The vorticity at which a superconducting ring nucleates in a non-uniform field

The linearized Ginzburg–Landau operator H = (−i∇ − A)² acts on the continuum ring 2/3 < r < 1, with ψ = 0 at r = 2/3 and ∂ψ/∂r = 0 at r = 1. The field is B = 4 − 16r², in the hole too, so A_φ = 2r − 4r³. Which angular factor e^(imφ) has the lowest level E, and what is E?

Bounds are rounded outwards (lower ones down, upper ones up). Gaps come from the printed numbers.

The enclosed flux is Φ = 2r² − 4r⁴ quanta, and sector m has the potential (m − Φ)²/r². Since −2 ≤ Φ ≤ 8/81, any m < −2 or m > 1 has a higher potential everywhere than the nearer of those two, and can't be lowest. Put r = 2/3 + (1/3)x and call the radial function f(x). For f > 0 obeying the boundary conditions, a sector's lowest level lies within the range of Hf/f (Barta). When its numerator and denominator are expanded in x^j(1 − x)^(n − j), with n the larger degree, Hf/f is a weighted mean of the ratios of their coefficients. Numerical solutions suggest separating the sectors at 19.8.

m = −1: Hf = [−(26244 + 26244x + 6561x²)f″ − (13122 + 6561x)f′ + (7921 − 9968x − 10748x² + 3040x³ + 8956x⁴ + 5440x⁵ + 1648x⁶ + 256x⁷ + 16x⁸)f]/(2916 + 2916x + 729x²), with f′(1) = 0.
  f = x(16 − 4x − 3x² − x³ + x⁴), f′ = 16 − 8x − 9x² − 4x³ + 5x⁴,
  Hf/f = (809080 + 819222x − 136176x² − 371899x³ + 17244x⁴ + 42876x⁵ − 36048x⁶ − 24732x⁷ − 2196x⁸ + 2960x⁹ + 1344x¹⁰ + 240x¹¹ + 16x¹²)/(46656 + 34992x − 8748x² − 14580x³ − 2187x⁴ + 2187x⁵ + 729x⁶).
The ratios are 809080/46656 ≈ 17.34, 10528182/594864 ≈ 17.70, 62274546/3455460 ≈ 18.02, 221321151/12086820 ≈ 18.31, 526208463/28341333 ≈ 18.57, 881585964/46908963 ≈ 18.79, 1066980924/56169450 ≈ 19.00, 939721338/49004109 ≈ 19.18, 597422790/30902310 ≈ 19.33, 267080814/13732173 ≈ 19.45, 79532442/4080942 ≈ 19.49, 14112711/728271 ≈ 19.38, 1121931/59049 ≈ 19.00, all below 19.8.

m = −2: Hf = [−(26244 + 26244x + 6561x²)f″ − (13122 + 6561x)f′ + (28900 − 19040x − 23384x² − 2144x³ + 8308x⁴ + 5440x⁵ + 1648x⁶ + 256x⁷ + 16x⁸)f]/(2916 + 2916x + 729x²).
  f = x(64 − 16x − 7x² − 9x³ + 5x⁴), f′ = 64 − 32x − 21x² − 36x³ + 25x⁴,
  Hf/f = (3791656 + 2951106x − 298549x² − 1897558x³ + 225439x⁴ + 345496x⁵ − 137348x⁶ − 133556x⁷ − 22028x⁸ + 10320x⁹ + 5824x¹⁰ + 1136x¹¹ + 80x¹²)/(186624 + 139968x − 20412x² − 58320x³ − 16767x⁴ + 8019x⁵ + 3645x⁶).
The ratios are 3791656/186624 ≈ 20.32, 48450978/2379456 ≈ 20.36, 282412913/13836420 ≈ 20.41, 991592102/48493080 ≈ 20.45, 2333514922/114013413 ≈ 20.47, 3874867572/189320571 ≈ 20.47, 4653404370/227510694 ≈ 20.45, 4070998224/199230597 ≈ 20.43, 2574070164/126095130 ≈ 20.41, 1146432690/56218293 ≈ 20.39, 340889877/16750962 ≈ 20.35, 60584274/2994003 ≈ 20.24, 4842018/242757 ≈ 19.95, all above 19.8.

m = 0: Hf = [−(13122 + 6561x)f″ − 6561f′ + (32 − 464x + 1176x² + 3524x³ + 3040x⁴ + 1200x⁵ + 224x⁶ + 16x⁷)f]/(1458 + 729x).
  f = x(24 − 6x − 8x² + 3x³), f′ = 24 − 12x − 24x² + 12x³,
  Hf/f = (788088 − 11328x − 284176x² + 81328x³ + 41016x⁴ − 14104x⁵ − 15572x⁶ − 1440x⁷ + 1712x⁸ + 544x⁹ + 48x¹⁰)/(34992 + 8748x − 16038x² − 1458x³ + 2187x⁴).
The ratios are 788088/34992 ≈ 22.52, 7869552/358668 ≈ 21.94, 35077832/1637334 ≈ 21.42, 91970672/4384206 ≈ 20.98, 157200312/7626069 ≈ 20.61, 183196872/9004608 ≈ 20.34, 147554460/7309683 ≈ 20.19, 81167184/4028454 ≈ 20.15, 29185272/1442691 ≈ 20.23, 6187752/303264 ≈ 20.40, 586116/28431 ≈ 20.62, all above 19.8.

m = 1: Hf = [−(26244 + 26244x + 6561x²)f″ − (13122 + 6561x)f′ + (5329 + 8176x + 14524x² + 13408x³ + 10252x⁴ + 5440x⁵ + 1648x⁶ + 256x⁷ + 16x⁸)f]/(2916 + 2916x + 729x²).
  f = x(16 − 4x − 4x² + x³), f′ = 16 − 8x − 12x² + 4x³,
  Hf/f = (925072 + 686868x + 47144x² + 24081x³ + 60480x⁴ + 6924x⁵ − 22992x⁶ − 14004x⁷ − 1920x⁸ + 560x⁹ + 192x¹⁰ + 16x¹¹)/(46656 + 34992x − 11664x² − 11664x³ + 729x⁵).
The ratios are 925072/46656 ≈ 19.83, 10862660/548208 ≈ 19.81, 57794784/2904336 ≈ 19.90, 183994317/9156240 ≈ 20.09, 389648232/19082304 ≈ 20.42, 576690192/27597753 ≈ 20.90, 609051312/28254582 ≈ 21.56, 459233550/20469591 ≈ 22.43, 242337096/10278900 ≈ 23.58, 85214268/3405159 ≈ 25.03, 17950896/669222 ≈ 26.82, 1712421/59049 ≈ 29.00, all above 19.8.

So the ground state has m = −1. Polynomials fitted to flatten Hf/f about the numerical energies, checked exactly, for it and for m = −2, which lies about 1.16 higher:
degree | E ≥ | E ≤ | m = −2 level ≥ | ≤ | E's gap/splitting | seconds
3 | 15.8 | 24.2 | 19.1 | 23.5 | 7.2 | 0.006
4 | 18.3 | 21.1 | 18.9 | 23.7 | 2.4 | 0.01
6 | 19.123 | 19.171 | 20.290 | 20.332 | 0.041 | 0.02
8 | 19.14715 | 19.14772 | 20.31178 | 20.31258 | 4.9e-4 | 0.02
11 | 19.14742796 | 19.14742894 | 20.3121712 | 20.3121734 | 8.4e-7 | 0.04

The candidate sectors' lowest levels are about 20.3122 (m = −2), 19.1474 (m = −1), 20.458 (m = 0) and 24.259 (m = 1).

The lowest sector as B is scaled:
factor | m | lower | upper
0.3 | 0 | 18.9413 | 18.9414
0.55 | −1 | 19.1337 | 19.1338
0.85 | −1 | 19.0675 | 19.0676
1 | −1 | 19.1474 | 19.1475
1.1 | −1 | 19.2423 | 19.2424
So E is lower at factor 0.85 than at 0.55, although the field is stronger.